Density-matrix conditions for a C₁₂H₁₂ non-Kekulé diradical with one hexagon in the Hubbard model

The molecule is C₁₂H₁₂, with the SMILES [CH2]C=Cc1ccc(C([CH2])=C)cc1. Its 12 carbons, numbered in that order, have one π orbital each, and the 12 bonds are 1–2–…–9, 11–12, 4–12, 7–11 and 8–10. The Hamiltonian is H = −t Σ hᵢⱼ + U Σ nᵢ↑nᵢ↓, where hᵢⱼ = Σσ (c†ᵢσ cⱼσ + h.c.) hops along a bond. Here t = 1 and U = 4, so energies are in units of t.

We bound E₀, the lowest energy of this finite lattice model with 12 π electrons and any spin, by minimizing ⟨H⟩ under conditions that every two-electron density matrix obeys. The dual solutions are verified in interval arithmetic.

Bounds are rounded outwards (lower ones down, upper ones up, after a tiny safety margin that can shift even round values). Gaps, gains and their percentages come from the printed numbers.

The Hückel levels are ±2.256, ±1.832, ±1.345, ±1, ±0.862 and 0 (twice), so 12 free electrons leave an open shell, with two in the two orbitals at 0. The best determinant found, with Sᶻ = 1, gives E₀ ≤ −5.563 and a Lanczos vector of spin 1 over 853,776 determinants gives E₀ ≤ −6.755, a correlation energy of 1.192.

Averaged over spin rotations and the four permutations of the atoms that preserve H, the one- and two-electron density matrices have 2415 distinct entries, which fix ⟨H⟩ and are tied by ⟨Σnᵢ⟩ = 12 and ⟨c†c(Σnᵢ − 12)⟩ = 0. Condition D asks for ⟨A†A⟩ ≥ 0 for every combination A of products cc, which gives blocks of 78 singlet and 66 triplet pairs. Alone, it lets all 66 electron pairs take the ground state of two electrons with the one-body terms divided by 11. That energy is at least −0.3808 for a singlet and −0.3717 for a triplet, so E₀ ≥ 66×(−0.3808) = −25.1328. This puts 9.68 electrons in one orbital.

Q does the same for c†c†, and G for c†c less a constant, with 144 charge and 144 spin operators. T1 and T2 ask for ⟨A†A + AA†⟩ ≥ 0 with A made of ccc or of c†cc, in which three-electron terms cancel. Here their terms lie on at most two atoms or on one of the 15 connected triples. Symmetry splits the blocks further.

conditions | largest block | seconds | E₀ ≥ | gap/correlation energy
DQ | 49 | 8.6 | −10.216 | 290%
DG | 86 | 21 | −7.386 | 53%
DQG | 86 | 23 | −7.300 | 46%
DQG + T1 | 94 | 27 | −7.137 | 32%
DQG + T2 terms within a bond | 86 | 25 | −7.300 | 46%
DQG + T2 terms on any two atoms | 240 | 34 | −7.084 | 28%
DQG + T1 + T2 | 291 | 51 | −6.984 | 19%

The optima found violate the missing conditions by these lowest eigenvalues, for A with a unit vector of coefficients over distinct products of spin orbitals.

optimum | Q (singlet, triplet) | G (charge, spin) | T1 (spin ½, 3/2) | T2 (spin ½, 3/2)
D | −4.8, −4.8 | −21, −48 | −3.6, −2.3 | −21, −19
DQ | imposed | −0.83, −0.75 | −0.14, −0.065 | −0.79, −0.74
DG | −0.069, −0.020 | imposed | −0.049, −0.030 | −0.070, −0.040
DQG | imposed | imposed | −0.019, −0.028 | −0.039, −0.040
DQG + T1 | imposed | imposed | imposed | −0.032, −0.030

A most violated T2 operator at the DQG optimum has 0%, 99% and 1% of its weight on one, two and three atoms. Of the 0.316 that T1 and T2 gain together, T1 alone brings 52% and T2 within bonds 0%. Taking one block out of DQG lowers its unrounded bound by 0.434 for G's spin block, 0.212 for G's charge block, 0.071 for D's singlets and 0.071 for Q's singlets, and by under 0.001 for D's triplets or Q's triplets. Some of the uncertified optimal moments compare with the symmetry-averaged trial state's as follows.

moment | DQ | DQG | all five | trial state
⟨n₁↑n₁↓⟩ | 0.041 | 0.061 | 0.066 | 0.064
⟨n₂↑n₂↓⟩ | 0.054 | 0.097 | 0.102 | 0.102
⟨n₃↑n₃↓⟩ | 0.042 | 0.081 | 0.089 | 0.090
⟨n₄↑n₄↓⟩ | 0.060 | 0.113 | 0.123 | 0.129
⟨n₅↑n₅↓⟩ | 0.053 | 0.095 | 0.102 | 0.108
⟨h₁₂⟩ | 1.375 | 1.145 | 1.156 | 1.149
⟨h₂₃⟩ | 0.987 | 0.946 | 0.918 | 0.915
⟨h₃₄⟩ | 0.886 | 0.876 | 0.880 | 0.806
⟨h₄₅⟩ | 0.971 | 0.909 | 0.911 | 0.927
⟨h₅₆⟩ | 1.220 | 1.096 | 1.096 | 1.100
⟨S₁·S₂⟩ | −1.187 | −0.477 | −0.450 | −0.448
⟨S₂·S₃⟩ | −0.727 | −0.310 | −0.292 | −0.290
⟨S₃·S₄⟩ | −0.574 | −0.272 | −0.261 | −0.214
⟨S₄·S₅⟩ | −0.587 | −0.261 | −0.248 | −0.252
natural occupation 5 | 1.861 | 1.679 | 1.665 | 1.667
natural occupation 6 | 1.000 | 1.000 | 1.000 | 1.000
natural occupation 7 | 1.000 | 1.000 | 0.998 | 1.000
natural occupation 8 | 0.139 | 0.321 | 0.337 | 0.333

As U varies, the first three rungs give these lower bounds.

U | best determinant | trial spin | E₀ ≤ | DQ | DG | DQG | last gap/correlation energy
−4 | −29.285 | 0 | −30.755 | −264.001 | −31.428 | −31.296 | 37%
1 | −11.825 | 1 | −12.006 | −12.778 | −12.097 | −12.077 | 39%
2 | −9.190 | 1 | −9.848 | −11.687 | −10.129 | −10.076 | 35%
4 | −5.563 | 1 | −6.755 | −10.216 | −7.386 | −7.300 | 46%
8 | −2.942 | 1 | −3.837 | −8.415 | −4.610 | −4.541 | 79%
16 | −1.492 | 1 | −1.996 | −6.439 | −2.575 | −2.543 | 109%